Conditions for an energy difference from 2-RDM bounds: 9 electrons in 7 orbitals of the radical [C]#CCl

The radical C₂Cl (SMILES [C]#CCl, with its heavy atoms numbered from the left). It lies in the xy plane. Bond lengths in Å: C1–C2 1.22; C2–Cl 1.64. We keep 9 electrons in 7 localized ROHF/def2-SVP orbitals of the doublet, and freeze the other 20. Filled in the mean field: 1 = σ(C2–Cl), 2 = p(Cl), 3 = pz(Cl), 4 = sp(C1). Half filled: 5 = π(C1–C2). Empty: 6 = π*(C1–C2), 7 = σ*(C2–Cl).

H = Σ h_pq E_pq + ½ Σ (pq|rs)(E_pq E_rs − δ_qr E_ps), where E_pq = a_p†a_q + b_p†b_q, and a and b annihilate up and down electrons. Our bounds are for this finite model, defined by these rounded integrals, with h_pq = h_qp, (pq|rs) = (qp|rs) = (rs|pq) and all others zero. Repulsion integrals under 10 were replaced by their mean field. All energies are in millihartree.
h11 = −4206, h22 = −3435, h33 = −3398, h44 = −2588, h55 = −2982, h66 = −2615, h77 = −3207, h12 = 4, h14 = 19, h15 = −1, h16 = −73, h17 = 58, h24 = 5, h25 = 34, h26 = 16, h45 = 60, h46 = 32, h47 = 61, h56 = 205, h57 = −2, h67 = 58
(11|11) = 689, (11|22) = 456, (11|33) = 443, (11|44) = 221, (11|55) = 378, (11|66) = 350, (11|77) = 594, (22|22) = 498, (22|33) = 457, (22|44) = 175, (22|55) = 284, (22|66) = 249, (22|77) = 439, (33|33) = 530, (33|44) = 167, (33|55) = 258, (33|66) = 228, (33|77) = 431, (44|44) = 622, (44|55) = 369, (44|66) = 474, (44|77) = 224, (55|55) = 464, (55|66) = 462, (55|77) = 380, (66|66) = 521, (66|77) = 350, (77|77) = 571
(12|12) = 40, (13|13) = 31, (15|15) = 14, (16|16) = 17, (17|17) = 137, (23|23) = 27, (25|25) = 40, (26|26) = 16, (27|27) = 24, (37|37) = 23, (45|45) = 26, (46|46) = 66, (56|56) = 121, (57|57) = 18, (67|67) = 19
(11|16) = 20, (11|17) = 34, (11|26) = −28, (11|45) = −17, (11|47) = −17, (11|56) = −106, (22|16) = 12, (22|17) = −63, (22|25) = −57, (22|26) = 18, (22|45) = −13, (22|47) = −14, (22|56) = −65, (33|16) = 12, (33|17) = −81, (33|25) = −55, (33|26) = 19, (33|45) = −11, (33|47) = −14, (33|56) = −54, (44|17) = 40, (44|25) = 43, (44|45) = 25, (44|46) = −22, (44|47) = 28, (44|56) = 120, (44|67) = 10, (55|17) = 81, (55|25) = 58, (55|26) = −31, (55|56) = −20, (66|17) = 84, (66|25) = 61, (66|26) = −25, (66|47) = 12, (66|56) = 40, (77|16) = 15, (77|17) = 41, (77|26) = −22, (77|45) = −16, (77|47) = −14, (77|56) = −103
(12|15) = 10, (12|16) = −14, (12|27) = −18, (12|57) = 18, (12|67) = −16, (13|37) = −22, (15|16) = −14, (15|56) = −10, (15|57) = 13, (15|67) = −14, (16|57) = −14, (16|67) = 16, (17|25) = 53, (17|26) = −34, (17|56) = −31, (25|26) = −22, (26|56) = 24, (45|46) = 31, (45|56) = 18, (46|56) = −12, (47|56) = 12, (57|67) = −17

Let Δ be the energy of the lowest singlet with 8 electrons less that of the lowest doublet with 9, which is an ionization energy within these orbitals. The difference of two lower bounds only estimates Δ. A rigorous window takes each lower bound against the other state's upper bound, so its width is the sum of the two gaps. Which conditions narrow it? The variational 2-RDM (two-electron reduced density matrix) lower bound, or bootstrap, is a semidefinite program. Its unknowns are the one- and two-body moments (expectation values), and it minimizes ⟨H⟩ under conditions that the true state meets. The moments that it finds, the minimizer, need not be those of any state. They can be taken real, and averaged over spin rotations and the changes of orbitals' signs that leave H unchanged. For an open shell, averaging over rotations makes the program smaller but the bound weaker. We start with the sum rules ⟨N⟩ = 9, ⟨E_pq N⟩ = 9⟨E_pq⟩ and ⟨S²⟩ = ¾ for the doublet, or ⟨N⟩ = 8, ⟨E_pq N⟩ = 8⟨E_pq⟩ and ⟨S²⟩ = 0 for the singlet, and with ⟨O†O⟩ ≥ 0 for every O that removes two electrons (the P condition), adds two (Q) or moves one (G). At each step we try further conditions, going on to larger ones, up to a limit, if none gains much. We shortlist them by their results, and from that list keep for both states the cheapest that narrows the window at least half as much as the best. Where a cost differs between the states we give the larger.

For orbital 1, say, α1 = a1†a1, β1 = b1†b1, α1′ = 1 − α1, n1 = E11, m1 = 2 − n1, q1 = n1 − 1, S1 is its spin, and z1, s1 and d1 project on zero, single and double occupation. Numbers are computed in floating point unless they are called proved. Proved bounds are rounded outwards. Unproved energies and gains can be off by 1 in their last digit, as we round them so that they add up. Working uses the printed numbers, an expectation value given without working uses the unrounded moments, and a 0 may be a small number rounded.

The upper bounds come from trial states. Their main configurations are given as the number of electrons in each orbital, with their weights rounded down.
With 9 electrons, the lowest doublet eigenvector is at −17952.648, with 2222100 87.5%, 2221200 7.5%, 2221110 2.0%, 2220120 0.71%, 0222102 0.43%, 1122201 0.31%.
With 8 electrons, the lowest singlet eigenvector is at −17531.996, with 2222000 73.1%, 2122100 16.9%, 2220110 1.6%, 2220200 1.5%, 2121200 1.0%, 2022200 0.90%.
They put Δ at 420.652.

Step 1. P, Q and G leave gaps of 9.412 and 7.488. So the difference of the two lower bounds has an error of +1.924, and the window on Δ has width 16.900.

We look at the doublet. We show a few of the moments, rounded, in units of 10⁻⁴. We mostly pick ones that differ a lot from the trial state's, or that a test below depends on.
moment | meaning | trial state | minimizer
d6 | π*(C1–C2) doubly occupied | 105 | 241
m4 | holes in sp(C1) | 1217 | 1460
q5 | excess electrons in π(C1–C2) | 805 | 1026
n6n7 | electrons in π*(C1–C2) times electrons in σ*(C2–Cl) | 37 | 240
S4·S6 | spin correlation of sp(C1) and π*(C1–C2) | 54 | 66
E65 | an electron from π(C1–C2) to π*(C1–C2) | 520 | 627
E65² | a pair from π(C1–C2) to π*(C1–C2) | −289 | −636
Against the trial state, the minimizer changes the terms of H that move no electrons by +14.15. Among the others, it saves most on moving a pair from π(C1–C2) to π*(C1–C2) (−4.20), then an electron from π(C1–C2) to π*(C1–C2) (−3.57), then a pair from sp(C1) to π*(C1–C2) (−2.21).

To find the numbered tests, we scan thousands of simple inequalities at the minimizer, and pick a few that it breaks, favouring short ones with a large estimated gain.

(1) The spin of sp(C1) can couple to π*(C1–C2) only while that holds one electron, and S4·S6 is −¾ in a singlet and ¼ in a triplet. So S4·S6 ≤ ¼ s6.
⟨¼ s6 − S4·S6⟩ = ¼(106) − 66 = −39.5, which is impossible. The trial state gives 16.1. Mixing in 39.5/55.6 ≈ 71% of the trial state would repair it, so alone it can close at most that much of the gap.

(2) W = S5·S6 − 3 S4·S6 vanishes unless π*(C1–C2) has an unpaired electron. If only orbital 5 has one too, W ≥ −¾, and if only 4 has, W ≥ −¾. If both have, W is −½ in the quartet and ½ ± ½√13 in the doublets. So, rounding down, W ≥ −(11/8) s6.
⟨(11/8) s6 + S5·S6 − 3 S4·S6⟩ = (11/8)(106) + (−115) − 3(66) ≈ −167, which is impossible. The trial state gives 120. So alone it can close at most 167/287 ≈ 58% of the gap.

We look at the singlet.
moment | meaning | trial state | minimizer
n5 | electrons in π(C1–C2) | 2804 | 3902
m1n7 | holes in σ(C2–Cl) times electrons in σ*(C2–Cl) | 299 | 415
n5n7 | electrons in π(C1–C2) times electrons in σ*(C2–Cl) | 128 | 307
S4·S5 | spin correlation of sp(C1) and π(C1–C2) | −38 | −368
E65 | an electron from π(C1–C2) to π*(C1–C2) | −42 | 50
Against the trial state, the minimizer changes the terms of H that move no electrons by +12.19. Among the others, it saves most on moving an electron from π(C1–C2) to π*(C1–C2) (−2.57), then a pair from σ(C2–Cl) to σ*(C2–Cl) (−2.56), then an electron from p(Cl) to π(C1–C2) (−2.40).

(3) An odd number of electrons in σ(C2–Cl), π(C1–C2) and σ*(C2–Cl) leaves a net spin. With Y = m1 + n5 − n7 − 1 and T = S1 + S5 + S7, Y + 2Tz is odd, so its square is at least 1, and averaging over rotations gives 3Y² + 4T² ≥ 3.
⟨Y²⟩ = ⟨1 − m1 − n5 + 3 n7 + 2 z1 + 2 d5 + 2 d7 + 2 m1n5 − 2 m1n7 − 2 n5n7⟩ = 10000 − 276 − 3902 + 3(302) + 2(68) + 2(644) + 2(79) + 2(196) − 2(415) − 2(307) = 7258
⟨T²⟩ = ⟨¾ s1 + ¾ s5 + ¾ s7 + 2 S1·S5 + 2 S1·S7 + 2 S5·S7⟩ = ¾(140) + ¾(2614) + ¾(145) + 2(11) + 2(−93) + 2(−47) ≈ 1916
⟨3Y² + 4T² − 3⟩ = 3(7258) + 4(1916) − 30000 = −562, which is impossible. The trial state gives 295. So alone it can close at most 562/857 ≈ 66% of the gap.

Erdahl's T2 condition is ⟨O†O + OO†⟩ ≥ 0 for any sum O of products of a creator followed by two annihilators. The three-body terms cancel. T2′ extends T2 by letting each of its two squares add its own single annihilators, on any of the same orbitals, to O. Braces limit O to some orbitals. Three sets in braces give the orbitals for each of O's three factors. Doublet or quartet limits O to that spin. We can ask that a few orbitals have a positive reduced density matrix, with only the electron numbers and spins that the other orbitals can complete. Its higher moments are new unknowns, shared with any other condition on those orbitals.
A condition's cost is its number of Lagrange multipliers: one for an equation or inequality, and r(r + 1)/2 for each spin block with r rows, which makes 3724 for P, Q and G. Its gain is the rise in the bound when we add it and solve again.
To search for good orbitals for a type of condition, we estimate the gains of many choices for one state, solve with up to three of the most promising, and list the best for that state. Other candidates may just take the orbitals of a numbered test. In all we solve with 15 conditions, and list 11.
condition | cost | doublet's gain | singlet's gain | error | width
(1) alone | 1 | 0.528 | 0.000 | +1.396 | 16.372
(2) alone | 1 | 0.505 | 0.000 | +1.419 | 16.395
(3) alone | 1 | 0.000 | 0.069 | +1.993 | 16.831
(1) for every choice of orbitals | 42 | 0.603 | 0.121 | +1.442 | 16.176
quartet T2 on {4,5,6} | 45 | 1.085 | 0.561 | +1.400 | 15.254
density matrix of {4,5,6} | 105 | 3.005 | 1.727 | +0.646 | 12.168
(3) for every choice of orbitals | 105 | 0.000 | 0.078 | +2.002 | 16.822
density matrices of {2,4,6}, {4,5,6} and {4,6,7} | 315 | 3.457 | 1.832 | +0.299 | 11.611
density matrices of {1,2,7}, {2,5,6} and {4,5,6} | 315 | 3.301 | 2.124 | +0.747 | 11.475
T2 on {4,5,6}†{4,6}{4,5,6} | 345 | 1.798 | 0.564 | +0.690 | 14.538
T2′ on {4,5,6}†{4,5}{5,6} | 423 | 2.056 | 0.563 | +0.431 | 14.281
We keep the density matrix of {4,5,6}, and the gaps become 6.407 and 5.761.

Step 2. The doublet has the larger gap.
moment | meaning | trial state | minimizer
z1 | σ(C2–Cl) empty | 51 | 72
m1m4 | holes in σ(C2–Cl) times holes in sp(C1) | 18 | 155
n6n7 | electrons in π*(C1–C2) times electrons in σ*(C2–Cl) | 37 | 236
S1·S4 | spin correlation of σ(C2–Cl) and sp(C1) | 0 | 36
E71² | a pair from σ(C2–Cl) to σ*(C2–Cl) | −1394 | −1520

T1 is like T2, but for products of three annihilators. The negative eigenvalues of the whole T1 matrix, over spin orbitals, add up to −985 in those units, with most weight on products of the orbitals 456 (14%), 157 (10%), 167 (8%) and 147 (8%). Those of T2 add up to −4688, led by 6†56 (5%), 6†17 (4%), 5†17 (4%) and 4†17 (3%).

(4) This tests the amplitude for moving two electrons from sp(C1) and π(C1–C2) to π*(C1–C2) and σ*(C2–Cl) with the T2 operators u = E41a7, v = E47a1 and w = E65a1, writing (u,v) for ⟨u†v + vu†⟩.
(u,u) = ⟨m1 − ½ m1m4 − ½ m1n7 + ½ m4n7 − 2 S1·S4⟩ = 207 − ½(155) − ½(350) + ½(172) − 2(36) = −31.5, which is already impossible
(v,v) = ⟨m1 − ½ m1m4 − ½ m1n7 + ½ m4n7 − 2 S4·S7⟩ = 207 − ½(155) − ½(350) + ½(172) − 2(−26) = 92.5
(w,w) = ⟨1 − ½ m1 + q5 − ½ n6 − ½ m1q5 + ½ m1n6 − ½ q5n6 − 2 S5·S6⟩ = 10000 − ½(207) + 850 − ½(519) − ½(40) + ½(191) − ½(−30) − 2(−95) = 10767.5
(u,v) = ⟨−½ m1 + ¼ m1m4 + ¼ m1n7 − ¼ m4n7 + S1·S4 − S1·S7 + S4·S7⟩ = −½(207) + ¼(155) + ¼(350) − ¼(172) + 36 − (−41) + (−26) ≈ 31
(u,w) = ⟨−½ E74E65⟩ = −½(−960) = 480
(v,w) = ⟨E74E65⟩ = −960
For O = 12u − 6v − w, (O,O) = 144(−31.5) + 36(92.5) + 10767.5 − 144(31) − 24(480) + 12(−960) = −17942.5, which is impossible. The trial state gives 8423. So alone it can close at most 17942.5/26365.5 ≈ 68% of the gap.

(5) The spin of sp(C1) can couple to σ(C2–Cl) only while that holds one electron. So S1·S4 ≤ ¼ s1.
⟨¼ s1 − S1·S4⟩ = ¼(63) − 36 = −20.25, which is impossible. The trial state gives 15.7. So alone it can close at most 20.25/35.95 ≈ 56% of the gap.

We solve with 30 conditions, and list 11. From a long list like this one we also drop some at random, but never the best of all for that state.
condition | cost | doublet's gain | singlet's gain | error | width
(5) alone | 1 | 0.063 | 0.000 | +0.583 | 12.105
(4) alone | 1 | 0.167 | 0.000 | +0.479 | 12.001
(4) with any coefficients | 6 | 0.179 | 0.000 | +0.467 | 11.989
density matrix of {1,4} | 15 | 0.065 | 0.000 | +0.581 | 12.103
T2 on {1,4} | 39 | 0.032 | 0.000 | +0.614 | 12.136
quartet T2 on {1,2,5,7} | 300 | 0.125 | 0.317 | +0.838 | 11.726
T2 on {4,6,7} | 423 | 0.186 | 0.000 | +0.460 | 11.982
T2 on {4,5,6}†{1}{1,4,5,6,7} | 456 | 0.661 | 0.267 | +0.252 | 11.240
T1 on {1,4,5,6,7} | 875 | 1.469 | 0.675 | −0.148 | 10.024
density matrix of {1,5,6,7} | 902 | 2.897 | 1.345 | −0.906 | 7.926
T2 on {1,6,7}†{1,5,6}{5,6,7} | 1074 | 0.857 | 0.207 | −0.004 | 11.104
We keep T1 on {1,4,5,6,7}, and the gaps become 4.938 and 5.086.

Step 3. The singlet has the larger gap.
moment | meaning | trial state | minimizer
m4 | holes in sp(C1) | 1056 | 1323
n5 | electrons in π(C1–C2) | 2804 | 3289
m1n7 | holes in σ(C2–Cl) times electrons in σ*(C2–Cl) | 299 | 379
m2n7 | holes in p(Cl) times electrons in σ*(C2–Cl) | 159 | 279
E52 | an electron from p(Cl) to π(C1–C2) | 4519 | 4546

(6) An odd number of electrons in σ(C2–Cl), p(Cl), pz(Cl) and σ*(C2–Cl) leaves a net spin. With Y = m1 + m2 + m3 − n7 − 1 and T = S1 − S2 − S3 + S7, Y + 2Tz is odd, so 3Y² + 4T² ≥ 3.
⟨Y²⟩ = ⟨1 − m1 − m2 − m3 + 3 n7 + 2 z1 + 2 z2 + 2 z3 + 2 d7 + 2 m1m2 + 2 m1m3 − 2 m1n7 + 2 m2m3 − 2 m2n7 − 2 m3n7⟩ = 7634
⟨T²⟩ = ⟨¾ s1 + ¾ s2 + ¾ s3 + ¾ s7 − 2 S1·S2 − 2 S1·S3 + 2 S1·S7 + 2 S2·S3 − 2 S2·S7 − 2 S3·S7⟩ = 1669
⟨3Y² + 4T² − 3⟩ = 3(7634) + 4(1669) − 30000 = −422, which is impossible. The trial state gives 215. So alone it can close at most 422/637 ≈ 66% of the gap.

(7) This tests the spins and occupations of σ(C2–Cl), p(Cl) and σ*(C2–Cl) with the T1 operators u = a1b2a7 and v = a1a2b7.
(u,u) = ⟨α1β2α7 + α1′β2′α7′⟩ = ⟨½ n7 + ¼ m1m2 − ¼ m1n7 − ¼ m2n7 − ⅓ S1·S2 + ⅓ S1·S7 − ⅓ S2·S7⟩ = ½(293) + ¼(196) − ¼(379) − ¼(279) − ⅓(−34) + ⅓(−93) − ⅓(51) ≈ −5.7, which is already impossible
(v,v) = ⟨α1α2β7 + α1′α2′β7′⟩ = ⟨½ n7 + ¼ m1m2 − ¼ m1n7 − ¼ m2n7 + ⅓ S1·S2 − ⅓ S1·S7 − ⅓ S2·S7⟩ = ½(293) + ¼(196) − ¼(379) − ¼(279) + ⅓(−34) − ⅓(−93) − ⅓(51) ≈ 34
(u,v) = ⟨−a2†b7†b2a7⟩ = ⟨⅔ S2·S7⟩ = ⅔(51) = 34
For O = 2u − v, (O,O) = 4(−5.7) + 34 − 4(34) ≈ −125, which is impossible. The trial state gives 56. So alone it can close at most 125/181 ≈ 69% of the gap.

We solve with 22 conditions, and list 11.
condition | cost | doublet's gain | singlet's gain | error | width
(6) alone | 1 | 0.000 | 0.165 | +0.017 | 9.859
(7) alone | 1 | 0.000 | 0.122 | −0.026 | 9.902
(7) for every choice of orbitals | 210 | 0.000 | 0.122 | −0.026 | 9.902
density matrices of {1,2,7}, {1,3,4}, {2,5,7} and {3,4,5} | 420 | 0.075 | 0.480 | +0.257 | 9.469
T2 on {1,2,7} | 423 | 0.008 | 0.264 | +0.108 | 9.752
density matrix of {1,5,6,7} | 902 | 1.691 | 0.925 | −0.914 | 7.408
density matrix of {1,2,3,7} | 902 | 0.146 | 0.891 | +0.597 | 8.987
density matrix of {1,2,5,7} | 902 | 0.329 | 0.902 | +0.425 | 8.793
T2 on {1,2,4,5,7}†{7}{1,2,5,6} | 1030 | 0.080 | 0.453 | +0.225 | 9.491
T1 on {1,2,4,5,6,7} | 2695 | 1.565 | 1.973 | +0.260 | 6.486
T2 on {1,2,5,6,7}†{2,5,6}{5,6,7} | 2950 | 0.165 | 0.578 | +0.265 | 9.281
We keep the density matrix of {1,5,6,7}, and the gaps become 3.247 and 4.161. The window is narrower, but the two errors cancel less well than before.

Step 4. The singlet has the larger gap.
moment | meaning | trial state | minimizer
m4 | holes in sp(C1) | 1056 | 1319
n5 | electrons in π(C1–C2) | 2804 | 3270
m2n7 | holes in p(Cl) times electrons in σ*(C2–Cl) | 159 | 255
S3·S4 | spin correlation of pz(Cl) and sp(C1) | 0 | −31
E52 | an electron from p(Cl) to π(C1–C2) | 4519 | 4552

(8) W = 2 S3·S4 + S3·S5 vanishes unless pz(Cl) has an unpaired electron. If only orbital 4 has one too, W ≥ −3/2, and if only 5 has, W ≥ −¾. If both have, W is ¾ in the quartet and −¾ ± ½√3 in the doublets. So, rounding down, W ≥ −(13/8) s3.
⟨(13/8) s3 + 2 S3·S4 + S3·S5⟩ = (13/8)(21) + 2(−31) + 1 ≈ −26.9, which is impossible. The trial state gives 0.

(9) This tests the spins and occupations of σ(C2–Cl), p(Cl) and σ*(C2–Cl) with the T1 operators u = a1b2a7, v = a1a2b7 and w = a1b5a7.
(u,u) = ⟨α1β2α7 + α1′β2′α7′⟩ = ⟨½ n7 + ¼ m1m2 − ¼ m1n7 − ¼ m2n7 − ⅓ S1·S2 + ⅓ S1·S7 − ⅓ S2·S7⟩ = −3, which is already impossible
(v,v) = ⟨α1α2β7 + α1′α2′β7′⟩ = ⟨½ n7 + ¼ m1m2 − ¼ m1n7 − ¼ m2n7 + ⅓ S1·S2 − ⅓ S1·S7 − ⅓ S2·S7⟩ = 43
(w,w) = ⟨α1β5α7 + α1′β5′α7′⟩ = ⟨½ m1 − ¼ m1n5 − ¼ m1n7 + ¼ n5n7 − ⅓ S1·S5 + ⅓ S1·S7 − ⅓ S5·S7⟩ = 18
(u,v) = ⟨−a2†b7†b2a7⟩ = ⟨⅔ S2·S7⟩ = 29
(u,w) = ⟨−b5†b2α1′ + b5†b2α7⟩ = ⟨−⅓ E52m1 + ⅓ E52n7 + ⅙ E51E12 + ⅙ E72E57⟩ = −9
(v,w) = ⟨−a7†b5†b7a2⟩ = ⟨−⅙ E52n7 − ⅓ E72E57⟩ = 12
For O = 2u − v + w, (O,O) = 4(−3) + 43 + 18 − 4(29) + 4(−9) − 2(12) = −127, which is impossible. The trial state gives 51.

We solve with 19 conditions, and list 11.
condition | cost | doublet's gain | singlet's gain | error | width
(8) alone | 1 | 0.000 | 0.033 | −0.881 | 7.375
(9) with any coefficients | 6 | 0.000 | 0.111 | −0.803 | 7.297
density matrix of {1,2,7} | 105 | 0.000 | 0.184 | −0.730 | 7.224
density matrix of {3,4,5} | 105 | 0.014 | 0.043 | −0.885 | 7.351
T1 on {1,2,5,7} | 220 | 0.000 | 0.182 | −0.732 | 7.226
quartet T2 on {2,4,5,6,7} | 1275 | 0.232 | 0.502 | −0.644 | 6.674
density matrices of {2,4,5,6} and {4,5,6,7} | 1804 | 2.077 | 1.702 | −1.289 | 3.629
T2 on {1,2,4,7} | 2380 | 0.000 | 0.292 | −0.622 | 7.116
T2′ on {2,4,5,6} | 2928 | 0.584 | 0.519 | −0.979 | 6.305
T2′ on {1,4,7}†{1,2,4,5}{2,4,5,6,7} | 6468 | 0.319 | 1.041 | −0.192 | 6.048
all of T1 | 6958 | 1.102 | 1.760 | −0.256 | 4.546
We keep the density matrices of {2,4,5,6} and {4,5,6,7}, and the gaps become 1.170 and 2.459. The window is narrower, but the two errors cancel less well than before.

Step 5. The singlet has the larger gap.
moment | meaning | trial state | minimizer
m4 | holes in sp(C1) | 1056 | 1145
n5 | electrons in π(C1–C2) | 2804 | 3005
S2·S4 | spin correlation of p(Cl) and sp(C1) | −88 | −120
E52 | an electron from p(Cl) to π(C1–C2) | 4519 | 4534
E71² | a pair from σ(C2–Cl) to σ*(C2–Cl) | −1298 | −1391

We solve with 10 conditions, and list 5.
condition | cost | doublet's gain | singlet's gain | error | width
density matrices of {1,2,7}, {1,3,5}, {3,4,5} and {3,5,6} | 420 | 0.015 | 0.169 | −1.135 | 3.445
density matrix of {1,2,5,7} | 902 | 0.150 | 0.635 | −0.804 | 2.844
T2′ on {1,2,5,7}†{1,7}{1,2,4,7} | 1921 | 0.001 | 0.209 | −1.081 | 3.419
T2 on {1,2,4,7} | 2380 | 0.000 | 0.167 | −1.122 | 3.462
T2′ on {1,2,4,5,7}†{1,5,7}{1,2,5,6} | 7363 | 0.121 | 0.555 | −0.855 | 2.953
We keep the density matrix of {1,2,5,7}, and the gaps become 1.020 and 1.824.

In one more step we find no promising test that differs much from the earlier ones. We solve with 12 conditions, but the one that we would keep narrows the window by only 8%. We stop without it.

For comparison, P, Q and G would leave 3.486 and 2.944 with all of T1 at a cost of 6958, or 0.442 and 0.391 with all of T2′ at a cost of 74781.

For the member of the multiplet with Sz = S, which S₊ annihilates, instead of the average over rotations, P, Q and G alone would cost 10675 and leave an energy gap of 3.298 for the doublet.

For the conditions that we kept, the Lagrange multipliers write H as a constant plus terms with nonnegative expectation values (a sum-of-squares certificate, too long to print). Rounding them and the trial states, checking in exact arithmetic and rounding the result outwards proves −17953.669 ≤ E(doublet) ≤ −17952.648 and −17533.820 ≤ E(singlet) ≤ −17531.995.
So 418.828 ≤ Δ ≤ 421.674.